Three different atoms in a one-dimensional trap

Atoms A, B and C of masses 6, 1 and 6 move on a continuous line, each in a harmonic trap with ħ = ω = 1. Pairs repel by gδ(x − x′), with g(AB) = 1, g(AC) = 10 and g(BC) = 2. E is the second level of even parity of the internal motion, without the centre of mass's ½.

Bounds are rounded outwards (lower ones down, upper ones up). Gaps come from the printed numbers.

In mass-scaled coordinates this is a plane oscillator, where a pair of reduced mass μ makes a δ line of strength γ = g√μ: 1√(6/7) = 0.92582 for AB, 10√3 = 17.321 for AC and 2√(6/7) = 1.8516 for BC. Each ordering fills a wedge of angle φ, with cos²φ = (6/7) × 3/6² = 1/14 (74.50°) for BAC, cos²φ = (6/7) × (6/7)/1² = 36/49 (31.00°) for ABC and cos²φ = 3 × (6/7)/6² = 1/14 (74.50°) for ACB. Free levels are 1, 3, 3, 3, 5, 5, 5, 5, …, and hard cores on all three pairs give 1 + 180°/74.50° in ACB, so 3 ≤ E ≤ 3.417.

In the free states with (2, 0), (1, 1) and (0, 2) quanta along and across AB, √π V = 0.92582 × [[1, 0, 0], [0, 0, 0], [0, 0, 1/2]] + 17.321 × [[171/392, −0.1431, 39/392], [−0.1431, 39/196, 0.3252], [39/392, 0.3252, 339/392]] + 1.8516 × [[0.5750, −0.3759, 0.2924], [−0.3759, 0.5848, 0.0637], [0.2924, 0.0637, 0.3403]] ≈ [[9.546, −3.175, 2.265], [−3.175, 4.529, 5.751], [2.265, 5.751, 16.072]], with eigenvalues 0.542, 11.061 and 18.544, so first order estimates 3 + 0.542/√π = 3.306.

Weinstein weakens each line by letting it act on only n Hermite modes. With G their free resolvent, each negative eigenvalue of 1/γ + G(ε) is a level lifted above ε. Take ε = 3.06 and the mode exp(−x²/2), which leaves 2.56 for the motion across. On one line G = Γ(−1.03)/2Γ(−0.53) = −4.6342. Between lines √π G = Σⱼ C(2j, j) 4⁻ʲ cos²ʲφ/(2j + 1 − ε):
AB and AC: −1/2.06 − (1/28)/0.06 + (3/1568)/1.94 + 0.000114/3.94 + 7.12×10⁻⁶/5.94 + …, so the whole series gives G = −0.6091
AB and BC: −1/2.06 − (18/49)/0.06 + (486/2401)/1.94 + 0.124/3.94 + 0.0797/5.94 + …, so G = −3.6352
AC and BC: −1/2.06 − (1/28)/0.06 + (3/1568)/1.94 + 0.000114/3.94 + 7.12×10⁻⁶/5.94 + …, so G = −0.6091.
On AB, AC and BC, 1/γ + G = [[1.0801 − 4.6342, −0.6091, −3.6352], [−0.6091, 0.0577 − 4.6342, −0.6091], [−3.6352, −0.6091, 0.5401 − 4.6342]], with eigenvalues −7.71, −4.34 and −0.179. Of four free levels under 3.06, one can stay, so E ≥ 3.06. At 3.11, [[−1.406, −0.450, −2.057], [−0.450, −2.429, −0.450], [−2.057, −0.450, −1.947]] lifts two of four, too few.

Rayleigh–Ritz with polynomials in each wedge's polar coordinates gives upper bounds. Gaps are relative to the shift from 3, about 0.185.
n | trial functions | lower | upper | gap | time
1 | hard cores | 3.06 | 3.42 | 195% | 0.11 s
2 | 19 | 3.183 | 3.196 | 7.0% | 0.14 s
4 | 61 | 3.18535 | 3.18551 | 0.086% | 0.16 s
8 | 127 | 3.185471 | 3.185498 | 0.015% | 0.20 s
16 | 271 | 3.1854910 | 3.1854970 | 0.0032% | 0.57 s
32 | 433 | 3.1854952 | 3.1854970 | 0.00097% | 1.6 s
So 3.1854952 ≤ E ≤ 3.1854970. Eight modes give 3.159 without AB (whose trial ⟨V⟩ is 0.026), 3.166 without AC (whose trial ⟨V⟩ is 0.003) and 3.092 without BC (whose trial ⟨V⟩ is 0.080).

The same methods enclose the other low levels of this symmetry.
level | free | bounds (lower at n = 8) | all cores hard
lowest | 1 | [2.7668, 2.7683] | 1 + 180°/74.50° ≈ 3.416 in BAC
third | 3 | [4.42312, 4.42382] | 3 + 180°/74.50° ≈ 5.416 in BAC
fourth | 3 | [4.7140, 4.7178] | 3 + 180°/74.50° ≈ 5.416 in ACB
fifth | 5 | [5.163997, 5.164057] | 1 + 360°/74.50° ≈ 5.832 in BAC
sixth | 5 | [5.424553, 5.424558] | 1 + 360°/74.50° ≈ 5.832 in ACB

Scaling all couplings:
g(AB), g(AC), g(BC) | lower at n = 16 | upper
0.1, 1, 0.2 | 3.0288311 | 3.0288312
0.5, 5, 1 | 3.1161394 | 3.1161414
2, 20, 4 | 3.261575 | 3.261588
10, 100, 20 | 3.376051 | 3.376072